From DQ towards DQG, one inequality at a time: singlet ZnS, (4e, 5o)

The bond length is set to 2.05 Å. H is the Coulomb Hamiltonian of 4 electrons in the 5 natural orbitals of a ¹A₁ CASSCF/cc-pVDZ solution, with 21 inner orbitals (12 a₁, 1 a₂, 4 b₁, 4 b₂) kept full. This finite model is defined by its integrals in double precision, and its lower bounds say nothing about the continuum.

Orbitals (C2v labels; outer means beyond the valence shells):
1 (b₂), 2 (b₁): S 3pπ
3 (b₂), 4 (b₁): Zn 4pπ
5 (a₁): outer S d

The determinant Φ with occupations |22000⟩ lies at −2175.3328 hartree. E is H's lowest singlet eigenvalue, in millihartree (mEh) from there, and −E will be called the correlation energy. Starting from the DQ lower bound, how much does each short violated inequality of type G buy?

Energy bounds are rounded outwards (lower ones down, upper ones up). The gaps and percentages that follow come from the printed numbers.

⟨H⟩ is linear in the one- and two-electron density matrices (the moments), so its minimum under conditions that every state obeys is a lower bound, here certified in interval arithmetic. The minimizing moments are called the optimum. With annihilators a, occupations n = a†a and their total N, ⟨B†B⟩ ≥ 0 for any linear combination B of monomials aa (D), a†a† (Q) or a†a (G). The moments are spin-invariant, and obey the sum rules ⟨X(N − 4)⟩ = ⟨XS_z⟩ = 0 for X = 1 or a†a.

Full CI (18 ¹A₁ functions) gives a state Ψ with the leading weights |22000⟩ 0.973, |11110⟩ 0.010, |02200⟩ 0.0066, |20020⟩ 0.0059, |20002⟩ 0.0028, |02002⟩ 0.00032 and occupations 1.975, 1.971, 0.024, 0.023, 0.006. Ψ proves E ≤ −28.977 and is numerically exact, so a lower bound's gap to that is its own slack. DQ gives E ≥ −84.3, a gap of 191% of the correlation energy, and DQG gives E ≥ −29.527 (1.9%, in 0.09 s). Each step below finds a few monomials that expose a violation in the last optimum, imposes the condition on all their combinations (a small block of its matrix), and minimizes again. Progress is given as a share of the way from DQ to DQG. Moments are uncertified, and those of the DQ optimum include the occupations 1.915, 1.908, 0.085, 0.085, 0.007.

Step 1. The optimum violates G on orbitals 1, 2 [S 3pπ] and 3, 4 [Zn 4pπ]. Take B₁ = a†₃↓a₁↓, B₂ = a†₄↑a₂↑ and B₃ = a†₁↑a₃↑.
rounded mean of | Ψ | DQ
B₁†B₁ = n₁↓(1−n₃↓) = n₁↓ − n₁↓n₃↓ | 0.987 | 0.957
B₂†B₂ = n₂↑(1−n₄↑) = n₂↑ − n₂↑n₄↑ | 0.985 | 0.954
B₃†B₃ = (1−n₁↑)n₃↑ = n₃↑ − n₁↑n₃↑ | 0.012 | 0.043
B₁†B₂ = a†₁↓a₃↓a†₄↑a₂↑ = −a†₁↓a†₄↑a₃↓a₂↑ | 0.007 | 0.001
B₁†B₃ = a†₁↓a₃↓a†₁↑a₃↑ = a†₁↑a†₁↓a₃↓a₃↑ | −0.081 | −0.202
B₂†B₃ = a†₂↑a₄↑a†₁↑a₃↑ = a†₁↑a†₂↑a₄↑a₃↑ | −0.043 | −0.200
For B = B₁ + B₂ + 4B₃, the last column gives ⟨B†B⟩ = 0.957 + 0.954 + 16×0.043 + 2×0.001 − 8×0.202 − 8×0.200 = −0.615, against 1.186 in Ψ. Then E ≥ −70.2, up by 14.1, and 26% of the way.

Step 2. The optimum violates G on orbitals 3, 4 [Zn 4pπ]. For B = a†₃↑a₄↓, B†B = (1−n₃↑)n₄↓ = n₄↓ − n₃↑n₄↓ has the mean 0.008 in Ψ, but −0.015 in that optimum. Then E ≥ −68.5, up by 1.7, and 29% of the way.

Step 3. The optimum violates G on orbitals 1, 2 [S 3pπ] and 3, 4 [Zn 4pπ]. Take B₁ = a†₄↓a₂↓, B₂ = a†₁↑a₃↑ and B₃ = a†₂↑a₄↑.
rounded mean of | Ψ | after step 2
B₁†B₁ = n₂↓(1−n₄↓) = n₂↓ − n₂↓n₄↓ | 0.985 | 0.960
B₂†B₂ = (1−n₁↑)n₃↑ = n₃↑ − n₁↑n₃↑ | 0.012 | 0.038
B₃†B₃ = (1−n₂↑)n₄↑ = n₄↑ − n₂↑n₄↑ | 0.011 | 0.036
B₁†B₂ = a†₂↓a₄↓a†₁↑a₃↑ = a†₁↑a†₂↓a₄↓a₃↑ | −0.056 | −0.183
B₁†B₃ = a†₂↓a₄↓a†₂↑a₄↑ = a†₂↑a†₂↓a₄↓a₄↑ | −0.077 | −0.166
B₂†B₃ = a†₃↑a₁↑a†₂↑a₄↑ = −a†₂↑a†₃↑a₄↑a₁↑ | 0.009 | −0.012
For B = B₁ + 2B₂ + 2B₃, the last column gives ⟨B†B⟩ = 0.960 + 4×0.038 + 4×0.036 − 4×0.183 − 4×0.166 − 8×0.012 = −0.236, against 0.617 in Ψ. Then E ≥ −63.8, up by 4.7, and 37% of the way.

Step 4. The optimum violates G on orbitals 1, 2 [S 3pπ] and 3, 4 [Zn 4pπ]. Take B₁ = a†₃↑a₂↓ and B₂ = a†₁↑a₄↓.
rounded mean of | Ψ | after step 3
B₁†B₁ = n₂↓(1−n₃↑) = n₂↓ − n₂↓n₃↑ | 0.977 | 0.937
B₂†B₂ = (1−n₁↑)n₄↓ = n₄↓ − n₁↑n₄↓ | 0.004 | 0.013
B₁†B₂ = a†₂↓a₃↑a†₁↑a₄↓ = −a†₁↑a†₂↓a₄↓a₃↑ | 0.056 | 0.169
In the last column the cross term's size exceeds the Cauchy–Schwarz limit √(0.937×0.013) = 0.110. For B = B₁ − 4B₂, ⟨B†B⟩ = 0.937 + 16×0.013 − 8×0.169 = −0.207, against 0.593 in Ψ. Then E ≥ −60.9, up by 2.9, and 43% of the way.

Step 5. The optimum violates G on orbitals 1, 2 [S 3pπ] and 3, 4 [Zn 4pπ]. Take B₁ = a†₃↑a₁↑, B₂ = a†₃↓a₁↓ and B₃ = a†₂↑a₄↑.
rounded mean of | Ψ | after step 4
B₁†B₁ = n₁↑(1−n₃↑) = n₁↑ − n₁↑n₃↑ | 0.987 | 0.957
B₂†B₂ = n₁↓(1−n₃↓) = n₁↓ − n₁↓n₃↓ | 0.987 | 0.957
B₃†B₃ = (1−n₂↑)n₄↑ = n₄↑ − n₂↑n₄↑ | 0.011 | 0.026
B₁†B₂ = a†₁↑a₃↑a†₃↓a₁↓ = −a†₁↑a†₃↓a₃↑a₁↓ | 0.005 | 0.007
B₁†B₃ = a†₁↑a₃↑a†₂↑a₄↑ = a†₁↑a†₂↑a₄↑a₃↑ | −0.043 | −0.137
B₂†B₃ = a†₁↓a₃↓a†₂↑a₄↑ = a†₁↓a†₂↑a₄↑a₃↓ | −0.056 | −0.150
For B = B₁ + B₂ + 5B₃, the last column gives ⟨B†B⟩ = 0.957 + 0.957 + 25×0.026 + 2×0.007 − 10×0.137 − 10×0.150 = −0.292, against 1.269 in Ψ. Then E ≥ −57.7, up by 3.2, and 49% of the way.

Step 6. The optimum violates G on orbitals 1, 2 [S 3pπ] and 3, 4 [Zn 4pπ]. Take B₁ = a†₃↓a₁↓, B₂ = a†₄↓a₂↓ and B₃ = a†₂↑a₄↑.
rounded mean of | Ψ | after step 5
B₁†B₁ = n₁↓(1−n₃↓) = n₁↓ − n₁↓n₃↓ | 0.987 | 0.969
B₂†B₂ = n₂↓(1−n₄↓) = n₂↓ − n₂↓n₄↓ | 0.985 | 0.965
B₃†B₃ = (1−n₂↑)n₄↑ = n₄↑ − n₂↑n₄↑ | 0.011 | 0.031
B₁†B₂ = a†₁↓a₃↓a†₄↓a₂↓ = −a†₁↓a†₄↓a₃↓a₂↓ | 0.009 | 0.010
B₁†B₃ = a†₁↓a₃↓a†₂↑a₄↑ = a†₁↓a†₂↑a₄↑a₃↓ | −0.056 | −0.136
B₂†B₃ = a†₂↓a₄↓a†₂↑a₄↑ = a†₂↑a†₂↓a₄↓a₄↑ | −0.077 | −0.144
For B = B₁ + B₂ + 6B₃, the last column gives ⟨B†B⟩ = 0.969 + 0.965 + 36×0.031 + 2×0.010 − 12×0.136 − 12×0.144 = −0.290, against 0.790 in Ψ. Then E ≥ −55.8, up by 1.9, and 52% of the way.

Step 7. The optimum violates G on orbitals 1, 2 [S 3pπ]. Take B₁ = a†₂↓a₁↓ and B₂ = a†₁↑a₂↑.
rounded mean of | Ψ | after step 6
B₁†B₁ = n₁↓(1−n₂↓) = n₁↓ − n₁↓n₂↓ | 0.012 | 0.008
B₂†B₂ = (1−n₁↑)n₂↑ = n₂↑ − n₁↑n₂↑ | 0.010 | 0.007
B₁†B₂ = a†₁↓a₂↓a†₁↑a₂↑ = a†₁↑a†₁↓a₂↓a₂↑ | 0.002 | 0.017
In the last column the cross term's size exceeds the Cauchy–Schwarz limit √(0.008×0.007) = 0.007. For B = B₁ − B₂, ⟨B†B⟩ = 0.008 + 0.007 − 2×0.017 = −0.019, against 0.018 in Ψ. Then E ≥ −55.7, up by 0.1, and 52% of the way.

Step 8. The optimum violates G on orbitals 1, 2 [S 3pπ] and 3, 4 [Zn 4pπ]. Take B₁ = a†₄↑a₁↓ and B₂ = a†₂↑a₃↓.
rounded mean of | Ψ | after step 7
B₁†B₁ = n₁↓(1−n₄↑) = n₁↓ − n₁↓n₄↑ | 0.980 | 0.951
B₂†B₂ = (1−n₂↑)n₃↓ = n₃↓ − n₂↑n₃↓ | 0.004 | 0.010
B₁†B₂ = a†₁↓a₄↑a†₂↑a₃↓ = −a†₁↓a†₂↑a₄↑a₃↓ | 0.056 | 0.131
In the last column the cross term's size exceeds the Cauchy–Schwarz limit √(0.951×0.010) = 0.098. For B = B₁ − 6B₂, ⟨B†B⟩ = 0.951 + 36×0.010 − 12×0.131 = −0.261, against 0.452 in Ψ. Then E ≥ −54.9, up by 0.8, and 54% of the way.

Step 9. The optimum violates G on orbitals 2 [S 3pπ] and 5 [outer S d]. Take B₁ = a†₅↓a₂↓ and B₂ = a†₂↑a₅↑.
rounded mean of | Ψ | after step 8
B₁†B₁ = n₂↓(1−n₅↓) = n₂↓ − n₂↓n₅↓ | 0.985 | 0.965
B₂†B₂ = (1−n₂↑)n₅↑ = n₅↑ − n₂↑n₅↑ | 0.003 | 0.000
B₁†B₂ = a†₂↓a₅↓a†₂↑a₅↑ = a†₂↑a†₂↓a₅↓a₅↑ | −0.053 | −0.077
In the last column B₂ has a mean square of about zero, which by Cauchy–Schwarz leaves no room for such a cross term. For B = B₁ + 8B₂, ⟨B†B⟩ = 0.965 + 64×0.000 − 16×0.077 = −0.267, against 0.329 in Ψ. Then E ≥ −54.2, up by 0.7, and 55% of the way.

Step 10. The optimum violates G on orbitals 1, 2 [S 3pπ] and 3, 4 [Zn 4pπ]. Take B₁ = a†₃↓a₄↓ and B₂ = a†₁↑a₂↑.
rounded mean of | Ψ | after step 9
B₁†B₁ = (1−n₃↓)n₄↓ = n₄↓ − n₃↓n₄↓ | 0.009 | 0.008
B₂†B₂ = (1−n₁↑)n₂↑ = n₂↑ − n₁↑n₂↑ | 0.010 | 0.003
B₁†B₂ = a†₄↓a₃↓a†₁↑a₂↑ = a†₁↑a†₄↓a₃↓a₂↑ | −0.002 | −0.010
In the last column the cross term's size exceeds the Cauchy–Schwarz limit √(0.008×0.003) = 0.005. For B = B₁ + B₂, ⟨B†B⟩ = 0.008 + 0.003 − 2×0.010 = −0.009, against 0.015 in Ψ. Then E ≥ −54.1, up by 0.1, and 55% of the way.

Some later steps, taken in the same way:
step | type | the block's lowest eigenvalue | E ≥ | of the way | gap over −E
15 | G | −0.0042 | −52.6 | 58% | 82%
20 | G | −0.0029 | −50.7 | 61% | 75%
30 | G | −0.000003 | −50.7 | 61% | 75%

At step 10, withdrawing the block of step 1, 2, 3, 4, 5, 6, 7, 8, 9 or 10 would cost 8.7, under 0.1, 1.2, 0.8, 0.7, 3.0, under 0.1, 0.7, 0.8 or 0.1 mEh. After step 30 the search finds nothing more to add. After step 30, the whole matrix still has an eigenvalue of −0.10 in G.